A Schur complement for hard-core bosons on a graph of five sites and seven bonds

The bonds ⟨ij⟩ are 1–2, 1–3, 1–4, 2–3, 2–4, 3–4, 4–5. N bosons, at most one to a site, have H = Σ [V nᵢnⱼ − t(bᵢ†bⱼ + bⱼ†bᵢ)]. Enclose the lowest eigenvalue E₀ for
  (a) N = 3; t = 2; V = 1
  (b) N = 3; t = 1; V = 4
  (c) N = 3; t = 3; V = −4
  (d) N = 3; t = 1 on 1–4, 2–4, 3–4 and 2 elsewhere; V = −1 on 4–5, 6 on 1–2, 1–3, 2–3 and 1 elsewhere

Bounds, including intermediate ones, are rounded outwards (lower ones down, upper ones up). Percentages come from the rounded numbers as printed.

(a) No off-diagonal element is positive, so by Perron–Frobenius some ground state is nonnegative and has every symmetry. Up to the site permutations (1 2 3) and (1 2), the amplitudes (with their weights) are ψ₁ on 11100 (1), ψ₂ on 11010 (3), ψ₃ on 11001 (3), ψ₄ on 10011 (3). The weight w counts the configurations that share an amplitude. H is symmetric for the squared norm Σ wψ², and ⟨H⟩ = Σ wψ(Hψ)/Σ wψ². On the amplitudes, H acts as
  (Hψ)₁ = 3ψ₁ − 6ψ₂
  (Hψ)₂ = −2ψ₁ − ψ₂ − 2ψ₃
  (Hψ)₃ = −2ψ₂ − 3ψ₃ − 4ψ₄
  (Hψ)₄ = −4ψ₃ − 2ψ₄

Single out ψ₃, which has the lowest diagonal entry. Call its index a, and write Hₐₖ for the coefficient of ψₖ in (Hψ)ₐ. The block Q of the other amplitudes has no positive off-diagonal element. So for any positive vector u, it exceeds the diagonal matrix of the ratios dₖ = (Qu)ₖ/uₖ by a sum of squares. Eliminating those amplitudes then proves H ≥ E, if E is below every dₖ and Σₖ HₐₖHₖₐ/(dₖ − E) ≤ Hₐₐ − E. With u = (1, …, 1) the ratios are −3, −3, −2, and E = −7.11 passes:
  4/(−3 + 7.11) + 16/(−2 + 7.11) ≤ 4.1044 ≤ −3 + 7.11 = 4.11.

With u = (3, 4, 7) the ratios are −5, −5/2, −2, and E = −7.05 passes:
  4/(−5/2 + 7.05) + 16/(−2 + 7.05) ≤ 4.0475 ≤ −3 + 7.05 = 4.05.

For an upper bound, ψ = (1, 2, 5, 4) has Hψ = (−9, −14, −35, −28) and ⟨H⟩ = (−9 − 84 − 525 − 336)/(1 + 12 + 75 + 48) = −477/68 ≤ −7.0147. Second-order perturbation theory, Hₐₐ − Σₖ HₐₖHₖₐ/(Hₖₖ − Hₐₐ), gives −3 − 2 − 16 = −21, provably too low.

Hence −7.05 ≤ E₀ ≤ −7.0147, a gap of 0.44% of the trial energy's depth below the best unsymmetrized configuration (at 1). Numerically (uncertified) E₀ ≈ −7.0182, so the lower bound has 90% of the slack.

(b) Now
  (Hψ)₁ = 12ψ₁ − 3ψ₂
  (Hψ)₂ = −ψ₁ + 10ψ₂ − ψ₃
  (Hψ)₃ = −ψ₂ + 2ψ₃ − 2ψ₄
  (Hψ)₄ = −2ψ₃ + 6ψ₄

Single out ψ₃. With u = (1, …, 1) the ratios are 9, 9, 6, and E = 1.06 passes:
  1/(9 − 1.06) + 4/(6 − 1.06) ≤ 0.9357 ≤ 2 − 1.06 = 0.94.

With u = (2, 4, 13) the ratios are 6, 19/2, 6, and E = 1.07 passes:
  1/(19/2 − 1.07) + 4/(6 − 1.07) ≤ 0.9300 ≤ 2 − 1.07 = 0.93.

For an upper bound, ψ = (1, 2, 17, 7) has Hψ = (6, 2, 18, 8) and ⟨H⟩ = (6 + 12 + 918 + 168)/(1 + 12 + 867 + 147) = 1104/1027 ≤ 1.0750. Second-order perturbation theory gives 2 − 1/8 − 1 = 0.875, provably too low.

Hence 1.07 ≤ E₀ ≤ 1.0750, a gap of 0.17% of the trial energy's depth below the best unsymmetrized configuration (at 4). Numerically E₀ ≈ 1.07264, so the lower bound has 53% of the slack.

(c) Now
  (Hψ)₁ = −12ψ₁ − 9ψ₂
  (Hψ)₂ = −3ψ₁ − 18ψ₂ − 3ψ₃
  (Hψ)₃ = −3ψ₂ − 10ψ₃ − 6ψ₄
  (Hψ)₄ = −6ψ₃ − 14ψ₄

Single out ψ₂. With u = (1, …, 1) the ratios are −12, −16, −20, and E = −22.14 passes:
  27/(−12 + 22.14) + 9/(−16 + 22.14) ≤ 4.1286 ≤ −18 + 22.14 = 4.14.

With u = (28, 13, 10) the ratios are −12, −190/13, −109/5, and E = −21.95 passes:
  27/(−12 + 21.95) + 9/(−190/13 + 21.95) ≤ 3.9407 ≤ −18 + 21.95 = 3.95.

For an upper bound, ψ = (8, 9, 4, 3) has Hψ = (−177, −198, −85, −66) and ⟨H⟩ = (−1416 − 5346 − 1020 − 594)/(64 + 243 + 48 + 27) = −4188/191 ≤ −21.9267. Second-order perturbation theory gives −18 − 9/2 − 9/8 = −23.625, provably too low.

Hence −21.95 ≤ E₀ ≤ −21.9267, a gap of 0.23% of the trial energy's depth below the best unsymmetrized configuration (at −12). Numerically E₀ ≈ −21.9345, so the lower bound has 67% of the slack.

(d) Now
  (Hψ)₁ = 18ψ₁ − 3ψ₂
  (Hψ)₂ = −ψ₁ + 4ψ₂ − 2ψ₃
  (Hψ)₃ = −2ψ₂ + 2ψ₃ − 2ψ₄
  (Hψ)₄ = −2ψ₃ − 4ψ₄

Single out ψ₄. With u = (1, …, 1) the ratios are 15, 1, 0, and E = −4.83 passes:
  4/(0 + 4.83) ≤ 0.8282 ≤ −4 + 4.83 = 0.83.

With u = (1, 1, 3) the ratios are 15, −3, 4/3, and E = −4.67 passes:
  4/(4/3 + 4.67) ≤ 0.6663 ≤ −4 + 4.67 = 0.67.

For an upper bound, ψ = (0, 1, 4, 12) has Hψ = (−3, −4, −18, −56) and ⟨H⟩ = (−12 − 216 − 2016)/(3 + 48 + 432) = −748/161 ≤ −4.6459. Second-order perturbation theory gives −4 − 2/3 ≈ −4.667, within the bounds.

Hence −4.67 ≤ E₀ ≤ −4.6459, a gap of 0.52% of the trial energy's depth below the best unsymmetrized configuration (at 0). Numerically E₀ ≈ −4.6475, so the lower bound has 93% of the slack.